Sums of squares for a spin-½ chain of period two with XXX, YIY, ZXZ, XZ and Z terms

Each cell n ∈ ℤ has two spins ½, with Pauli matrices (Xₙ, Yₙ, Zₙ) and (X′ₙ, Y′ₙ, Z′ₙ), and

H = Σₙ [X′ₙXₙ₊₁X′ₙ₊₁ + 0.5 Y′ₙY′ₙ₊₁ + 0.75 (ZₙX′ₙZₙ₊₁ + X′ₙZₙ₊₁) − 0.75 Zₙ].

Bound the ground-state energy per cell, e, by writing H as a constant plus squares.

Bounds are rounded outwards (lower ones down, upper ones up). Gaps come from the printed numbers, unless stated otherwise.

Term by term, e ≥ −3.75. Anticommuting terms do better: (X′₁X₂X′₂ + 0.5Y′₂Y′₃ + 0.75Z₂X′₂Z₃)² = 1.8125, which leaves −0.75Z₁ and 0.75X′₁Z₂, so e ≥ −0.75 − 0.75 − √1.8125 ≥ −2.847.

A square A†A has a nonnegative mean, and a Pauli string's lies in [−1, 1]. Write ≃ for equality once summed over translates.
A = 4X′₁ + 11X₂X′₂ + 10iY₂X′₂ − 2iZ′₁Y′₂ has A†A = 241 − 220Z₂ − 16Y′₁Y′₂ + 88X′₁X₂X′₂ + 44Z′₁X₂Z′₂ ≃ 241 − 220Z₁ − 16Y′₁Y′₂ + 88X′₁X₂X′₂ + 44Z′₁X₂Z′₂.
B = 11X′₁ + 5Z₂ + 4X₂X′₂ + 5Z₁Z₂ + 4iZ′₁Y′₂ has B†B = 203 + 50Z₁ + 110X′₁Z₂ + 88Y′₁Y′₂ + 110Z₁X′₁Z₂ + 88X′₁X₂X′₂ − 32Z′₁X₂Z′₂.
The summand of H is then ≃ 0.00481 A†A + 0.00656 B†B − 2.49089 − 0.0198 Z₁ + 0.0284 X′₁Z₂ − 0.00032 Y′₁Y′₂ + 0.0284 Z₁X′₁Z₂ − 0.00056 X′₁X₂X′₂ − 0.00172 Z′₁X₂Z′₂, so e ≥ −2.57009, after subtracting the sizes of the leftover strings.

Matrix-product states of bond dimension χ give e ≤ −2.4533 (χ = 2), −2.4575 (χ = 4) and −2.4576 (χ = 8 to 32). From its unrounded means, the best has ⟨A†A⟩ = 2.9 and ⟨B†B⟩ = 13.4. With their weights these contribute 0.014 + 0.088 = 0.102 to its excess of about 0.112 over −2.57009, and the leftover strings the rest. The best product state found has −2.4144, which puts the correlation energy at about 0.0432. Gaps to −2.4576 below are fractions of that.

A semidefinite program finds the best squares built from all strings, of limited length, in a window of sites (ordered 1, 1′, 2, …), with leftover terms of H bounded by their size:

most factors | most sites spanned | window | strings | e ≥ | gap | time
1 | 1 | 4 | 13 | −3.493 | 24× | 0.02 s
1 | 1 | 12 | 37 | −3.453 | 23× | 0.03 s
2 | 2 | 4 | 40 | −2.527 | 161% | 0.04 s
2 | 2 | 10 | 112 | −2.475 | 40% | 0.2 s
2 | 3 | 6 | 100 | −2.4646 | 16% | 0.2 s
3 | 3 | 4 | 112 | −2.525 | 156% | 0.08 s
3 | 3 | 6 | 208 | −2.4640 | 15% | 1 s
2 | 3 | 10 | 184 | −2.4587 | 2.5% | 1 s
3 | 4 | 6 | 397 | −2.4640 | 15% | 4 s

So −2.4587 ≤ e ≤ −2.4576. The lower bound comes from the row (2, 3, 10), by a separate certificate that is not printed. The row (2, 3, 6) falls from −2.4646 to −2.4651 when the squares may not use X′ₙXₙ₊₁ anywhere, −2.4650 without X′ₙ, −2.4650 without X′ₙYₙ₊₁, −2.4649 without XₙX′ₙ, −2.4647 without Xₙ, −2.4647 without Yₙ and −2.4647 without ZₙX′ₙ. Dropping X′ₙZₙ₊₁ alone widens its unrounded gap by under 2%. Other strings, which it uses no more than these, were not tested.

uncertified mean | best row's optimum | trial state
X′ₙXₙ₊₁X′ₙ₊₁ | −0.328 | −0.326
Y′ₙY′ₙ₊₁ | −0.178 | −0.170
ZₙX′ₙZₙ₊₁ | −0.869 | −0.871
X′ₙZₙ₊₁ | −0.913 | −0.916
Zₙ | 0.941 | 0.942
Z′ₙXₙ₊₁Z′ₙ₊₁ | −0.119 | −0.111